Josephson array at offset charge 1/2 on the two-leg ladder: moment bootstrap

On the infinite two-leg ladder, each site has a phase θ and an integer charge n = −i∂/∂θ. A site has 2 leg bonds and 1 rung bond. With ν = n − 1/2 and θ_ij = θ_i − θ_j,
H = ½ Σ ν_i² + 0.2 Σ_⟨ij⟩ ν_i ν_j − ½ Σ_leg cos θ_ij − ½ Σ_rung cos θ_ij.
Bound the ground-state energy per site, e.

Bounds and proved ranges are rounded outwards (lower ends down, upper ends up). Gaps come from the rounded bounds.

A first lower bound is an uncertainty relation. Let C + iS = ½ Σ_leg exp i(θ − θ_j) + ½ exp i(θ − θ_rung) around a site, so that C² + S² ≤ 9/4. For A = ν − i(0.8)S, A†A ≥ 0 reads ν² ≥ 0.8C − 0.64S². Using 2ν_i ν_j ≥ −ν_i² − ν_j², a site's energy is at least 0.2ν² − ½C ≥ 0.128C² − 0.34C − 0.288, so e ≥ −0.514. Using instead ν² ≥ 1/4 and C ≤ 3/2 gives −0.7.

Trial states give the upper bounds −0.2055 from a mean-field product with ⟨n⟩ = 0.50 and |⟨exp iθ⟩| = 0.77; −0.2456 from a product of clusters of 4 sites; −0.2437, −0.2665, −0.2719 and −0.2731 from matrix-product states of bond dimension 2, 4, 8 and 12.

The bootstrap works with the moments of a large periodic lattice's ground state, which stays a ground state when averaged over the space group, complex conjugation, the global phase and (θ, ν) → (−θ, −ν). Let 1 be a neighbour of site 0 across a leg bond and 2 be a neighbour across a rung bond, and average over the choices. Products are Weyl-ordered. Then
e = ½⟨ν²⟩ + 0.2⟨ν₀ν₁⟩ + 0.1⟨ν₀ν₂⟩ − ½⟨cos(θ₀ − θ₁)⟩ − ¼⟨cos(θ₀ − θ₂)⟩.
Minimizing this under constraints that the ground state obeys gives a lower bound. For any operators O, the matrix ⟨O†O′⟩ is positive (positivity), and ⟨[H, O]⟩ = 0 (stationarity). As no O can lower the energy, the matrix G(O, O′) = ½⟨O†[H, O′] + O′†[H, O]⟩ is positive too (stability). For example,
G(ν, ν) = ½⟨cos(θ₀ − θ₁)⟩ + ¼⟨cos(θ₀ − θ₂)⟩
G(exp(iθ), exp(iθ)) = 1/2

The first rung is positivity for the operators 1, ν₀, and ν_j and exp ±iθ_0j for the 3 neighbours j of site 0. Later rungs add stationarity and stability, which grow with the moments in use, and these groups of operators (not counting any that the first rung has):
phases (28 operators): exp iθ within seven steps
far (48 operators): ν and exp iθ_ij on bonds with an end within three steps
two-step (14 operators): exp iθ_ik for two-step paths ijk that contain site 0
doubles (24 operators): exp 2iθ_ij on bonds at site 0, and exp ±i(θ_ji + θ_jk) for paths ijk that contain site 0
kicks (20 operators): exp iθ_i times 1, ν_i, ν_j or exp iθ_ij on the same bonds
currents (12 operators): ν_i exp ±iθ_ij there
integers: ⟨O†N(N − 1)O′⟩ is positive for phase factors O, as N = n₀ or n₀ + n_j is a whole number
Each dual certificate is checked in interval arithmetic. Its residual is controlled by a priori bounds from ⟨ν²⟩ ≤ 4.8, which holds because e is at most the energy of n = 0.

Each row keeps the earlier constraints. Where there was a choice, the first column shows the gap that each candidate would leave, and the best was taken. Gaps to −0.2731 are relative to the best trial state's gain over the state n = 0, which is 0.2 + 0.2731 = 0.4731.
gap if added | added | moments | largest matrix | e ≥ | gap | seconds (other candidates excluded)
– | first rung | 13 | 11 | −0.3812 | 23% | 0.01
phases 23%, far 17%, two-step 17%, doubles 13%, kicks 13%, currents 13%, integers 23%, stationarity 23%, stability 23% | kicks | 40 | 20 | −0.3351 | 13% | 0.01
phases 8.8%, far 7.9%, two-step 11%, doubles 13%, currents 13%, integers 13%, stationarity 13%, stability 10% | far | 101 | 59 | −0.3104 | 7.9% | 0.04
phases 7.5%, two-step 7.7%, doubles 7.4%, currents 6.8%, integers 7.9%, stationarity 7.7%, stability 7.9% | currents | 130 | 71 | −0.3054 | 6.8% | 0.1
phases 6.6%, two-step 6.3%, doubles 4.8%, integers 6.3%, stationarity 6.6%, stability 6.6% | doubles | 270 | 95 | −0.2958 | 4.8% | 0.2
phases 4.8%, two-step 4.5%, integers 4.7%, stationarity 4.7%, stability 4.8% | two-step | 352 | 109 | −0.2942 | 4.5% | 0.3
phases 4.5%, integers 4.4%, stationarity 4.4%, stability 4.5% | integers | 430 | 109 | −0.2938 | 4.4% | 0.4
phases 4.4%, stationarity 4.3%, stability 4.4% | stationarity | 430 | 109 | −0.2935 | 4.3% | 0.6
phases 4.3%, stability 3.8% | stability | 889 | 109 | −0.2910 | 3.8% | 2
– | phases | 1261 | 109 | −0.2910 | 3.8% | 2
The last rung has 108 stationarity equations. Its gap is 5.5% without far, 5.1% without doubles, 4.6% without currents, 4.4% without stationarity, 4.3% without stability, 3.9% without two-step and still 3.8% without any one of phases, kicks or integers.

Some optimal moments of the first and last rungs follow. They are uncertified, and quantities at an optimum use their unrounded values. Extremizing a moment on the last rung, with the energy held below the best trial state's, proves a range for it. A dash marks a first-rung moment that isn't in e.
moment | first rung | last rung | proved range
⟨ν²⟩ | 0.34 | 0.50 | 0.43 to 0.63
⟨cos(θ₀ − θ₁)⟩ | 0.69 | 0.65 | 0.56 to 0.70
⟨cos(θ₀ − θ₂)⟩ | 0.69 | 0.66 | 0.54 to 0.71
⟨ν₀ν₁⟩ | −0.11 | −0.15 | −0.27 to −0.09
⟨cos(2θ₀ − 2θ₁)⟩ | – | 0.18 | 0.10 to 0.23
In all, −0.2910 ≤ e ≤ −0.2731. Fitted to the last rung's moments, the operator A ≈ ν₀ − 0.57i Σ_leg sin θ_0j − 0.57i Σ_rung sin θ_0j + 0.12i Σ_leg sin 2θ_0j + 0.12i Σ_rung sin 2θ_0j has ⟨A†A⟩ = 0.0042 before rounding, against 0.50 for its first term alone, so its square is a nearly tight constraint.

With kicks, far, currents, doubles and two-step added, at other Josephson couplings:
factor | e ≥ | trial state's e | ⟨ν²⟩
1/4 | −0.019 | 0.028 | −0.01 to 0.38
1/2 | −0.084 | −0.052 | 0.04 to 0.50
2 | −0.820 | −0.799 | 0.54 to 1.02
4 | −2.009 | −1.991 | 0.91 to 1.43